Blume–Capel model on the lattice of corner-sharing octahedra, with J₁, J₂, h and D

The infinite lattice of corner-sharing octahedra consists of the integer points (x, y, z) with exactly one odd coordinate, with metric R² = x² + y² + z². Each site has a spin S = 0 or ±1, and H = Σ J SᵢSⱼ + Σ D Sᵢ² − Σ h Sᵢ, counting each pair once, with couplings labelled by symmetry class.

class | R² | example | pairs per site
1 | 2 | (1,0,0) to (0,1,0) | 4
2 | 4 | (0,1,0) to (2,1,0), ends share 2 class-1 neighbours | 2

Bound the ground-state energy per site, E₀, for (J₁, J₂, h, D) = (3, 1, 26, 1), (10, 7, 44, 24), (8, 3, 50, 8) and (6, 1, 44, 6).

With spatial averages M = ⟨S⟩, Q = ⟨S²⟩ and C = ⟨SᵢSⱼ⟩, the energy per site is E = 4J₁C₁ + 2J₂C₂ − hM + DQ. An inequality that holds in every state of a small cluster can be averaged over all the cluster's symmetry images. That makes it a linear constraint on these moments in any configuration, periodic or not. Below, a, b, c, … are the values on a cluster's sites, in order, and brackets give the classes of their pairs. Each step adds a constraint that the last optimum violates, and minimizes E again. The steps were picked from a wider search, with the final certificate known.

For (3, 1, 26, 1), E = −26M + Q + 12C₁ + 2C₂. Term by term, E ≥ −40 at the moments (M, Q, C₁, C₂) = (1, 0, −1, −1).
On the site a (1,0,0), the integer N = a has ⟨N⟩ = M and ⟨N²⟩ = Q, so N(N−1) ≥ 0 gives L₁ = −M + Q ≥ 0. It was −1 at the last optimum; now linear programming gives E ≥ −39 at (1, 1, −1, −1).
On (1,0,0), (0,1,0) [in class 1], (a+b−1)(a+b−2) ≥ 0 gives L₂ = 1 − 3M + Q + C₁ ≥ 0. It was −2; now E ≥ −65/3 at (1/3, 1, −1, −1).
On the sites of L₂, (a+b)(a+b−1) ≥ 0 gives L₃ = −M + Q + C₁ ≥ 0. It was −1/3; now E ≥ −20 at (1/2, 1, −1/2, −1).
On (0,1,0), (2,1,0) [in class 2], (a+b−1)(a+b−2) ≥ 0 gives L₄ = 1 − 3M + Q + C₂ ≥ 0. It was −1/2; now E ≥ −19 at (1/2, 1, −1/2, −1/2).
On the sites of L₂, −a − b + ab ≥ −1 in all 3² states, so L₅ = 1 − 2M + C₁ ≥ 0. It was −1/2; now E ≥ −55/4 at (1/4, 3/4, −1/2, −1).
On the sites of L₄, −a − b + ab ≥ −1 in all 3² states, so L₆ = 1 − 2M + C₂ ≥ 0. It was −1/2; now E ≥ −13 at (0, 1, −1, −1).
On the square a (1,0,0), b (0,1,0), c (2,1,0), d (1,2,0) [ab, ac, bd, cd in class 1; ad, bc in 2], N = a+b+c+d has ⟨N⟩ = 4M and ⟨N²⟩ = 4Q + 8C₁ + 4C₂, so (N−2)(N−3) ≥ 0 gives L₇ = 3 − 10M + 2Q + 4C₁ + 2C₂ ≥ 0. It was −1; now E ≥ −12 at (1/2, 1, 0, 0).
The certificate is E + 12 = 8L₅ + L₇ + (1 − Q), in which no term is negative. From above, a search of periodic cells suggests S = −1 at (2,1,0), (2,3,0), (0,0,1), (1,2,2), (3,2,2), (0,0,3); otherwise S = +1, with periods (4,0,0), (0,4,0), (0,0,4) (24-site cell). Per cell SᵢSⱼ sums to 0 over 96 and 0 over 48 pairs, which matches the optimum, so E₀ = −12.
Relative to the ordering energy (a uniformly random configuration’s energy minus this one’s), 2/3 + 12 = 38/3, the gap went 221%, 213%, 76%, 63%, 55%, 14%, 7.9%, 0, and dropping one constraint reopens it to 32% (L₅) or 7.9% (L₇). For general couplings the multipliers are 2h − 12J₁ − 8J₂ on L₅, h − 8J₁ − 2J₂ on L₆, (8J₁ + 4J₂ − h)/2 on L₇ and 8J₁ + 4J₂ − h − D on (1 − Q). Varying h alone, the proof holds for 26 ≤ h ≤ 27. Above 27 the structure is beaten by S = −1 at (2,1,0), (1,2,2); S = 0 at (2,3,0), (0,0,1), (3,2,2), (0,0,3); otherwise S = +1, with periods (4,0,0), (0,4,0), (0,0,4) (24-site cell), with moments (2/3, 5/6, 1/3, 1/3).

For (10, 7, 44, 24), E = −44M + 24Q + 40C₁ + 14C₂. With L₁ to L₇, E ≥ −55/2 at (−1/8, 7/8, −1, −1).
On (1,0,0), (0,1,0), (0,0,1) [all pairs in class 1], (a+b+c)(a+b+c−1) ≥ 0 gives L₈ = −M + Q + 2C₁ ≥ 0. It was −1; now E ≥ −14 at (0, 0, 0, −1).
On the sites of L₄, (a+b)(a+b−1) ≥ 0 gives L₉ = −M + Q + C₂ ≥ 0. It was −1; now E ≥ −10 at (1/4, 3/4, −1/4, −1/2).
On the sites of L₇, N = a+b+c+d has ⟨N⟩ = 4M and ⟨N²⟩ = 4Q + 8C₁ + 4C₂, so (N−1)(N−2) ≥ 0 gives L₁₀ = 1 − 6M + 2Q + 4C₁ + 2C₂ ≥ 0. It was −1; now E ≥ −5 at (1/4, 1/4, 0, 0).
The certificate is E + 5 = 10L₈ + 4L₉ + 5L₁₀. Take S = +1 at (2,1,0), (2,3,0), (0,0,1), (1,2,2), (3,2,2), (0,0,3); otherwise S = 0, with periods (4,0,0), (0,4,0), (0,0,4) (24-site cell). Per cell SᵢSⱼ sums to 0 over 96 and 0 over 48 pairs, which matches the optimum, so E₀ = −5.
Relative to the ordering energy, 16 + 5 = 21, the gap went 107%, 43%, 24%, 0, and dropping one constraint reopens it to 48% (L₈), 14% (L₉) or 24% (L₁₀). For general couplings the multipliers are (h + D − 4J₁ − 4J₂)/2 on L₁, (4J₁ − h + D)/2 on L₈, (4J₂ − h + D)/2 on L₉ and (h − D)/4 on L₁₀. Varying h alone, the proof holds for 44 ≤ h ≤ 52. Above 52 the structure is beaten by S = +1 where 2x + z ≡ 0 mod 4; otherwise S = 0 (6-site cell), with moments (1/3, 1/3, 0, 1/6).

For (8, 3, 50, 8), E = −50M + 8Q + 32C₁ + 6C₂. With L₁ to L₁₀, E ≥ −55/3 at (1/3, 1, −1/3, 1/6).
On a (1,0,0), b (0,1,0), c (2,1,0), d (1,2,0), e (0,0,1), f (2,0,1), add these lines, whose means follow the arrows:
  −5(b + c + e + f) − 10a → −30M
  4a² + b² + c² + e² + f² → 8Q
  4(ab + ac + ae + af) + 2(be + cf) + bd + cd → 22C₁
  2(bc + ef) → 4C₂
  bf + ce − (de + df) → 0, in a further class 3, with R² = 6
Over 3⁶ states the least sum is −8, so L₁₁ = 4 − 15M + 4Q + 11C₁ + 2C₂ ≥ 0. It was −1/3; now E ≥ −89/5 at (2/5, 1, −1/5, 1/10).
On a (1,0,0), b (0,1,0), c (2,1,0), d (1,2,0), e (0,0,1), f (2,0,1), g (0,2,1), add:
  −4(c + d) − 5(f + g) − 8e − 16(a + b) → −58M
  4(a² + b²) → 8Q
  8ab + 4(ac + ae + af + bd + be + bg) + cd + cf + dg → 35C₁
  2(ef + eg) + ad + bc → 6C₂
  ag + bf − (cg + df) → 0, in class 3
Over 3⁷ states the least sum is −21, so L₁₂ = 21 − 58M + 8Q + 35C₁ + 6C₂ ≥ 0. It was −3/5; now E ≥ −1273/73 at (25/73, 1, −20/73, 11/146).
On the square a (1,0,0), b (0,1,0), c (2,1,0), d (1,2,0), add:
  −(a + b + c + d) → −4M
  ab + ac + bd + cd → 4C₁
  ad + bc → 2C₂
Over 3⁴ states the least sum is −2, so L₁₃ = 1 − 2M + 2C₁ + C₂ ≥ 0. It was −23/146; now E ≥ −52/3 at (41/105, 187/210, −19/105, 1/7).
The certificate is E + 52/3 = (2/3)L₁₁ + (2/3)L₁₂ + (2/3)L₁₃. Take S = −1 where 2x + z ≡ 0 mod 4; otherwise S = +1 (6-site cell). Per cell SᵢSⱼ sums to −8 over 24 and 4 over 12 pairs, and the moments are (1/3, 1, −1/3, 1/3), so E₀ = −52/3.
Relative to the ordering energy, 16/3 + 52/3 = 68/3, the gap went 4.4%, 2.1%, 0.46%, 0, and dropping one constraint reopens it to 0.56% (L₁₁), 1.7% (L₁₂) or 0.46% (L₁₃). The simpler choice of S = −1 where z ≡ 1 mod 2; otherwise S = +1 (3-site cell) has moments (1/3, 1, −1/3, 1), so the certificate's nonzero terms are L₁₁ = 4/3, L₁₂ = 4 and L₁₃ = 2/3, and it lies (2/3)·(4/3) + (2/3)·4 + (2/3)·(2/3) = 4 above the lower bound.

For (6, 1, 44, 6), E = −44M + 6Q + 24C₁ + 2C₂. With L₁ to L₁₃, E ≥ −228/13 at (7/13, 7/13, 1/13, 7/13).
On the sites of L₈, (a+b+c−1)(a+b+c−2) ≥ 0 gives L₁₄ = 2 − 9M + 3Q + 6C₁ ≥ 0. It was −10/13; now E ≥ −133/8 at (25/48, 13/16, 1/24, 5/24).
On a cluster of 8 sites, optimized weights (not listed), checked on all 3⁸ states, give L₁₅ = 9 − 26M + 4Q + 14C₁ + 2C₂ ≥ 0. It was −7/24; now E ≥ −49/3 at (2/3, 2/3, 1/3, 1/2).
The certificate is E + 49/3 = 6L₅ + (2/3)L₁₄ + L₁₅. Take S = 0 where 2x + z ≡ 0 mod 4; otherwise S = +1 (6-site cell). Per cell SᵢSⱼ sums to 8 over 24 and 6 over 12 pairs, which matches the optimum, so E₀ = −49/3.
Relative to the ordering energy, 4 + 49/3 = 61/3, the gap went 5.9%, 1.4%, 0, and dropping one constraint reopens it to 4.9% (L₅), 3.3% (L₁₄) or 1.4% (L₁₅). The simpler choice of S = 0 where y ≡ 1 mod 2; otherwise S = +1 (3-site cell) has moments (2/3, 2/3, 1/3, 2/3), so the certificate's nonzero term is L₁₅ = 1/3, and it lies 1/3 above the lower bound.

The searches whose results were kept took 1 s.